A lower bound worked in full for HAlO, (4e, 4o)

The model geometry is linear, with these bond lengths in Å: Al–O 1.60; Al–H 1.57. H is the Coulomb Hamiltonian of 4 electrons in the 4 natural orbitals of a ¹A₁ CASSCF/cc-pVDZ solution, with 9 inner orbitals (7 a₁, 1 b₁, 1 b₂) kept full.

Orbitals (C2v labels; main atomic weights):
1 (b₁), 2 (b₂): π(Al–O); O 2p 82%, Al 3p 17%
3 (b₁), 4 (b₂): π*(Al–O); Al 3p 59%, O 2p 16%, non-valence 25%

With E_pq = Σ_σ a†_pσ a_qσ, and leaving out the constant energy of the nuclei and inner orbitals, H = Σ h_pq E_pq + ½ Σ (pq|rs)(E_pq E_rs − δ_qr E_ps). The integrals below, rounded to whole millihartrees (mEh), define this finite model, whose lower bounds say nothing about the continuum. Those not related to them by permutation symmetry are zero.
h₁₁ = −2079, h₂₂ = −2079, h₃₃ = −1314, h₄₄ = −1314, h₁₃ = 529, h₂₄ = 529
(11|11) = 603, (22|22) = 603, (33|33) = 466, (44|44) = 466, (11|22) = 549, (11|33) = 507, (11|44) = 468, (22|33) = 468, (22|44) = 507, (33|44) = 426
(12|12) = 27, (13|13) = 158, (14|14) = 15, (23|23) = 15, (24|24) = 158, (34|34) = 20
(11|13) = −192, (11|24) = −170, (12|14) = −11, (12|23) = −11, (12|34) = 19, (13|22) = −170, (13|24) = 129, (13|33) = −141, (13|44) = −129, (14|23) = 15, (14|34) = −6, (22|24) = −192, (23|34) = −6, (24|33) = −129, (24|44) = −141

Enclose its lowest singlet energy E by a trial state and a certificate short enough to check.

Energy bounds are rounded outwards (lower ones down, upper ones up), and floors on eigenvalues and the certificate's constant are rounded down. Gaps come from the printed energies.

The determinant Φ with occupations |2200⟩ has E₀ = 2h₁₁ + 2h₂₂ + (11|11) + (22|22) + 4(11|22) − 2(12|12) = −4968. These orthogonal functions have its spin:
E₃₁E₄₂Φ, with squared norm 4 and coupling to Φ 4(13|24) − 2(14|23) = 486
E₃₁²Φ/2, with coupling to Φ (13|13) = 158, lies −2h₁₁ + 2h₃₃ − (11|11) + (33|33) − 4(11|22) + 4(22|33) + 2(12|12) − 2(23|23) = 1093 above it
E₄₂²Φ/2, with coupling to Φ (24|24) = 158
E₃₁²E₄₂²Φ/4, with coupling to Φ 0
On Φ and these, H − E₀ has the lower triangle [0; 486, 5538; 158, 478, 1093; 158, 478, 0, 1093; 0, 486, 158, 158, 2308]. The coefficients 1, −0.07, −0.11, −0.11, 0.03 give E ≤ −4968 − 71.3004/1.0447 ≤ −5036.24. Full CI, which is numerically exact, gives E ≤ −5038.443, so the correlation energy E₀ − E is 70.443 mEh.

On 4 electrons, H is a sum over pairs of K = (h + h′)/3 + v, where h and h′ act on the pair's two electrons and v is their repulsion. A singlet has on average 3 singlet and 3 triplet pairs. Each costs at least K's lowest eigenvalue for its spin (the D condition). The normalized pair 11 has 2×(−2079)/3 + 603 = −783.0, and 12 has (−2079 − 2079)/3 + 549 ± 27. Here are K's blocks, as rounded lower triangles, each with a floor on its eigenvalues that was proved by exact elimination.
Singlet 11, 13, 22, 24, 33, 44: [−783.0; −22.2, −466.0; 27.0, −15.6, −783.0; −15.6, 34.0, −22.2, −466.0; 158.0, 50.0, 15.0, −8.5, −410.0; 15.0, −8.5, 158.0, 50.0, 20.0, −410.0] ≥ −859.6
Singlet 12, 14, 23, 34: [−810.0; −4.7, −648.0; −4.7, 148.0, −648.0; 144.0, 41.3, 41.3, −430.0] ≥ −860.2
Triplet 12, 14, 23, 34: [−864.0; 17.3, −678.0; −17.3, −110.0, −678.0; 114.0, 53.3, −53.3, −470.0] ≥ −894.7
Triplet 13, 24: [−782.0; 4.0, −782.0] ≥ −786.0
So E ≥ −3×860.2 − 3×894.7 = −5264.7, a gap of 321% of the correlation energy.

Holes give the Q condition. The full shell has the Fock elements F₁₁ = −2079 + 603 + 2×549 − 27 + 2×507 − 158 + 2×468 − 15 = 1372, F₂₂ = −2079 + 603 + 2×549 − 27 + 2×468 − 15 + 2×507 − 158 = 1372, F₃₃ = −1314 + 466 + 2×507 − 158 + 2×468 − 15 + 2×426 − 20 = 1761, F₄₄ = −1314 + 466 + 2×468 − 15 + 2×507 − 158 + 2×426 − 20 = 1761, F₁₃ = −385 and F₂₄ = −385, and the energy tr(h + F) = −520. Its 4 holes have −F for h and the same repulsion, and form 3 singlet and 3 triplet pairs.
Singlet 11, 13, 22, 24, 33, 44: [−311.7; −90.0, −379.3; 27.0, −15.6, −311.7; −15.6, 34.0, −90.0, −379.3; 158.0, −17.9, 15.0, −8.5, −708.0; 15.0, −8.5, 158.0, −17.9, 20.0, −708.0] ≥ −775.5
Singlet 12, 14, 23, 34: [−338.7; −52.7, −561.3; −52.7, 148.0, −561.3; 144.0, −6.7, −6.7, −728.0] ≥ −776.1
Triplet 12, 14, 23, 34: [−392.7; −30.7, −591.3; 30.7, −110.0, −591.3; 114.0, 5.3, −5.3, −768.0] ≥ −801.1
Triplet 13, 24: [−695.3; 4.0, −695.3] ≥ −699.4
So E ≥ −520 − 3×776.1 − 3×801.1 = −5251.6, a gap of 303%.

Subtracting squares first does better. Let γ_pq = ⟨E_pq⟩ and Γ_pq,rs = Σ_στ ⟨a†_pσ a†_qτ a_sτ a_rσ⟩ = Γ_qp,sr = Γ_rs,pq in a real state, so that ⟨H⟩ = Σ h_pq γ_pq + ½ Σ (pr|qs) Γ_pq,rs. ‖B‖² is ⟨B†B⟩ summed over any spin components, and P†_pq = a†_p↑a†_q↓ + a†_q↑a†_p↓ (one term if p = q).
s₁ = ‖E₁₃ + 0.48E₂₄ + 0.21E₄₂ + 0.19E₃₁‖² = 0.0361γ₁₁ + 0.0441γ₂₂ + γ₃₃ + 0.2304γ₄₄ + 1.0361Γ₁₃,₃₁ + 0.2745Γ₂₄,₄₂ + 0.38Γ₁₁,₃₃ + 0.6024Γ₁₂,₃₄ + 1.0398Γ₁₄,₃₂ + 0.2016Γ₂₂,₄₄
s₂ = ‖E₁₄ − 0.91E₃₄ − 0.73E₁₂ − 0.31E₂₁‖² = 0.0961γ₁₁ + 0.5329γ₂₂ + 1.8281γ₄₄ − 1.46γ₂₄ + 0.629Γ₁₂,₂₁ + Γ₁₄,₄₁ + 0.8281Γ₃₄,₄₃ + 0.4526Γ₁₁,₂₂ − 0.62Γ₁₁,₂₄ − 1.46Γ₁₂,₄₁ + 0.5642Γ₁₃,₂₄ + 1.3286Γ₁₄,₂₃ − 1.82Γ₁₄,₄₃
s₃ = ‖P†₁₁ − 0.2P†₁₃ + 0.11P†₃₃‖² = 1.0921 − 1.04γ₁₁ − 0.0521γ₃₃ + 0.444γ₁₃ + 0.5Γ₁₁,₁₁ + 0.04Γ₁₃,₁₃ + 0.04Γ₁₃,₃₁ + 0.00605Γ₃₃,₃₃ − 0.4Γ₁₁,₁₃ + 0.11Γ₁₁,₃₃ − 0.044Γ₁₃,₃₃
s₄ = ‖E₂₄ + 0.23E₃₃ + 0.14E₃₁ + 0.14E₄₂‖² = 0.0196γ₁₁ + 0.0196γ₂₂ + 0.0529γ₃₃ + γ₄₄ + 0.0644γ₁₃ + 0.0196Γ₁₃,₃₁ + 1.0196Γ₂₄,₄₂ + 0.0529Γ₃₃,₃₃ + 0.28Γ₁₂,₃₄ + 0.0644Γ₁₃,₃₃ + 0.0392Γ₁₄,₃₂ + 0.28Γ₂₂,₄₄ + 0.5244Γ₂₃,₄₃
s₅ = ‖E₁₄ + 0.71E₁₂ + 0.51E₃₄ + 0.08E₂₁‖² = 0.0064γ₁₁ + 0.5041γ₂₂ + 1.2601γ₄₄ + 1.42γ₂₄ + 0.5105Γ₁₂,₂₁ + Γ₁₄,₄₁ + 0.2601Γ₃₄,₄₃ + 0.1136Γ₁₁,₂₂ + 0.16Γ₁₁,₂₄ + 1.42Γ₁₂,₄₁ + 0.0816Γ₁₃,₂₄ + 0.7242Γ₁₄,₂₃ + 1.02Γ₁₄,₄₃
s₆ = ‖P†₁₂ − 0.96P†₂₃ + 0.08P†₃₄‖² = 3.856 − γ₁₁ − 1.9216γ₂₂ − 0.928γ₃₃ − 0.0064γ₄₄ + 1.92γ₁₃ + 0.1536γ₂₄ + Γ₁₂,₁₂ + Γ₁₂,₂₁ + 0.9216Γ₂₃,₂₃ + 0.9216Γ₂₃,₃₂ + 0.0064Γ₃₄,₃₄ + 0.0064Γ₃₄,₄₃ − 1.92Γ₁₂,₂₃ − 1.92Γ₁₂,₃₂ + 0.16Γ₁₂,₃₄ + 0.16Γ₁₂,₄₃ − 0.1536Γ₂₃,₃₄ − 0.1536Γ₂₃,₄₃
s₇ = ‖P†₂₂ + 0.13P†₄₄ − 0.1P†₂₄ − 0.05P†₁₃‖² = 1.0419 − 0.0025γ₁₁ − 1.01γ₂₂ − 0.0025γ₃₃ − 0.0269γ₄₄ + 0.226γ₂₄ + 0.0025Γ₁₃,₁₃ + 0.0025Γ₁₃,₃₁ + 0.5Γ₂₂,₂₂ + 0.01Γ₂₄,₂₄ + 0.01Γ₂₄,₄₂ + 0.00845Γ₄₄,₄₄ − 0.1Γ₁₃,₂₂ + 0.01Γ₁₃,₂₄ + 0.01Γ₁₃,₄₂ − 0.013Γ₁₃,₄₄ − 0.2Γ₂₂,₂₄ + 0.13Γ₂₂,₄₄ − 0.026Γ₂₄,₄₄
s₈ = ‖P†₂₃ + 0.95P†₁₂ + 0.18P†₃₄‖² = 3.8698 − 0.9025γ₁₁ − 1.9025γ₂₂ − 1.0324γ₃₃ − 0.0324γ₄₄ − 1.9γ₁₃ − 0.36γ₂₄ + 0.9025Γ₁₂,₁₂ + 0.9025Γ₁₂,₂₁ + Γ₂₃,₂₃ + Γ₂₃,₃₂ + 0.0324Γ₃₄,₃₄ + 0.0324Γ₃₄,₄₃ + 1.9Γ₁₂,₂₃ + 1.9Γ₁₂,₃₂ + 0.342Γ₁₂,₃₄ + 0.342Γ₁₂,₄₃ + 0.36Γ₂₃,₃₄ + 0.36Γ₂₃,₄₃

In ⟨H⟩ − 280.3s₁ − 45s₂ − 161.7s₃ − 191s₄ − 26s₅ − 35.9s₆ − 209s₇ − 26.4s₈, these coefficients change:
constant: −1.0921×161.7 − 3.856×35.9 − 1.0419×209 − 3.8698×26.4 ≥ −634.95
γ₁₁: −2079 − 0.0361×280.3 − 0.0961×45 + 1.04×161.7 − 0.0196×191 − 0.0064×26 + 35.9 + 0.0025×209 + 0.9025×26.4 ≈ −1868.94
γ₂₂: −2079 − 0.0441×280.3 − 0.5329×45 − 0.0196×191 − 0.5041×26 + 1.9216×35.9 + 1.01×209 + 1.9025×26.4 ≈ −1801.89
γ₃₃: −1314 − 280.3 + 0.0521×161.7 − 0.0529×191 + 0.928×35.9 + 0.0025×209 + 1.0324×26.4 ≈ −1534.89
γ₄₄: −1314 − 0.2304×280.3 − 1.8281×45 − 191 − 1.2601×26 + 0.0064×35.9 + 0.0269×209 + 0.0324×26.4 ≈ −1677.9
γ₁₃: 1058 − 0.444×161.7 − 0.0644×191 − 1.92×35.9 + 1.9×26.4 ≈ 955.14
γ₂₄: 1058 + 1.46×45 − 1.42×26 − 0.1536×35.9 − 0.226×209 + 0.36×26.4 ≈ 1043.54
Γ₁₁,₁₁: 301.5 − 0.5×161.7 = 220.65
Γ₁₂,₁₂: 549 − 35.9 − 0.9025×26.4 ≈ 489.27
Γ₁₂,₂₁: 27 − 0.629×45 − 0.5105×26 − 35.9 − 0.9025×26.4 ≈ −74.3
Γ₁₃,₁₃: 507 − 0.04×161.7 − 0.0025×209 ≈ 500.01
Γ₁₃,₃₁: 158 − 1.0361×280.3 − 0.04×161.7 − 0.0196×191 − 0.0025×209 ≈ −143.15
Γ₁₄,₄₁: 15 − 45 − 26 = −56
Γ₂₂,₂₂: 301.5 − 0.5×209 = 197
Γ₂₃,₂₃: 468 − 0.9216×35.9 − 26.4 ≈ 408.51
Γ₂₃,₃₂: 15 − 0.9216×35.9 − 26.4 ≈ −44.49
Γ₂₄,₂₄: 507 − 0.01×209 = 504.91
Γ₂₄,₄₂: 158 − 0.2745×280.3 − 1.0196×191 − 0.01×209 ≈ −115.78
Γ₃₃,₃₃: 233 − 0.00605×161.7 − 0.0529×191 ≈ 221.92
Γ₃₄,₃₄: 426 − 0.0064×35.9 − 0.0324×26.4 ≈ 424.91
Γ₃₄,₄₃: 20 − 0.8281×45 − 0.2601×26 − 0.0064×35.9 − 0.0324×26.4 ≈ −25.11
Γ₄₄,₄₄: 233 − 0.00845×209 ≈ 231.23
Γ₁₁,₁₃: −384 + 0.4×161.7 = −319.32
Γ₁₁,₂₂: 27 − 0.4526×45 − 0.1136×26 ≈ 3.68
Γ₁₁,₂₄: −22 + 0.62×45 − 0.16×26 = 1.74
Γ₁₁,₃₃: 158 − 0.38×280.3 − 0.11×161.7 ≈ 33.7
Γ₁₂,₂₃: −22 + 1.92×35.9 − 1.9×26.4 ≈ −3.23
Γ₁₂,₃₂: −340 + 1.92×35.9 − 1.9×26.4 ≈ −321.23
Γ₁₂,₃₄: 258 − 0.6024×280.3 − 0.28×191 − 0.16×35.9 − 0.342×26.4 ≈ 20.89
Γ₁₂,₄₁: −22 + 1.46×45 − 1.42×26 = 6.78
Γ₁₂,₄₃: 30 − 0.16×35.9 − 0.342×26.4 ≈ 15.23
Γ₁₃,₂₂: −22 + 0.1×209 = −1.1
Γ₁₃,₂₄: 38 − 0.5642×45 − 0.0816×26 − 0.01×209 ≈ 8.4
Γ₁₃,₃₃: −282 + 0.044×161.7 − 0.0644×191 ≈ −287.19
Γ₁₃,₄₂: 30 − 0.01×209 = 27.91
Γ₁₃,₄₄: −12 + 0.013×209 ≈ −9.28
Γ₁₄,₂₃: 38 − 1.3286×45 − 0.7242×26 ≈ −40.62
Γ₁₄,₃₂: 258 − 1.0398×280.3 − 0.0392×191 ≈ −40.94
Γ₁₄,₄₃: −12 + 1.82×45 − 1.02×26 = 43.38
Γ₂₂,₂₄: −384 + 0.2×209 = −342.2
Γ₂₂,₄₄: 158 − 0.2016×280.3 − 0.28×191 − 0.13×209 ≈ 20.84
Γ₂₃,₃₄: −12 + 0.1536×35.9 − 0.36×26.4 ≈ −15.99
Γ₂₃,₄₃: −258 − 0.5244×191 + 0.1536×35.9 − 0.36×26.4 ≈ −362.15
Γ₂₄,₄₄: −282 + 0.026×209 ≈ −276.57
Sharing each, unrounded, among its equal moments gives new integrals, and a new K.
Singlet 11, 13, 22, 24, 33, 44: [−804.66; −0.67, −777.75; 3.68, −0.78, −807.26; 1.23, 18.15, 3.99, −770.80; 33.70, 22.06, 15.00, −8.49, −579.42; 15.00, −6.56, 20.84, 50.40, 20.00, −656.13] ≥ −811.00
Singlet 12, 14, 23, 34: [−808.64; 7.31, −770.28; −3.04, −40.78, −748.23; 18.06, 51.88, −15.15, −671.13] ≥ −811.00
Triplet 12, 14, 23, 34: [−660.03; 0.53, −658.28; −0.19, 0.16, −659.26; 2.83, 8.50, −0.84, −620.90] ≥ −660.28
Triplet 13, 24: [−491.45; −9.76, −539.24] ≥ −541.16
So E ≥ −634.95 − 3×811.00 − 3×660.28 = −5048.79, a gap of 15%, and with the short trial state −5048.79 ≤ E ≤ −5036.24.

What each square buys, with the weights optimized afresh each time:
square | E ≥ with those up to it | E ≥ with all but it
s₁ | −5157.8 | −5214.1
s₂ | −5149.5 | −5119.4
s₃ | −5115.1 | −5115.5
s₄ | −5097.3 | −5088.6
s₅ | −5095.4 | −5072.9
s₆ | −5085.8 | −5090.6
s₇ | −5080.5 | −5085.0
s₈ | −5048.6 | −5080.5

A semidefinite program over all squares of aa, a†a† and a†a (DQG) certifies −5040.290 (a gap of 2.6%, in 0.07 s). Adding T1 and T2′, the sums of two squares of cubic operators whose three-electron terms cancel, gives −5038.975 (a gap of 0.76%, in 0.2 s).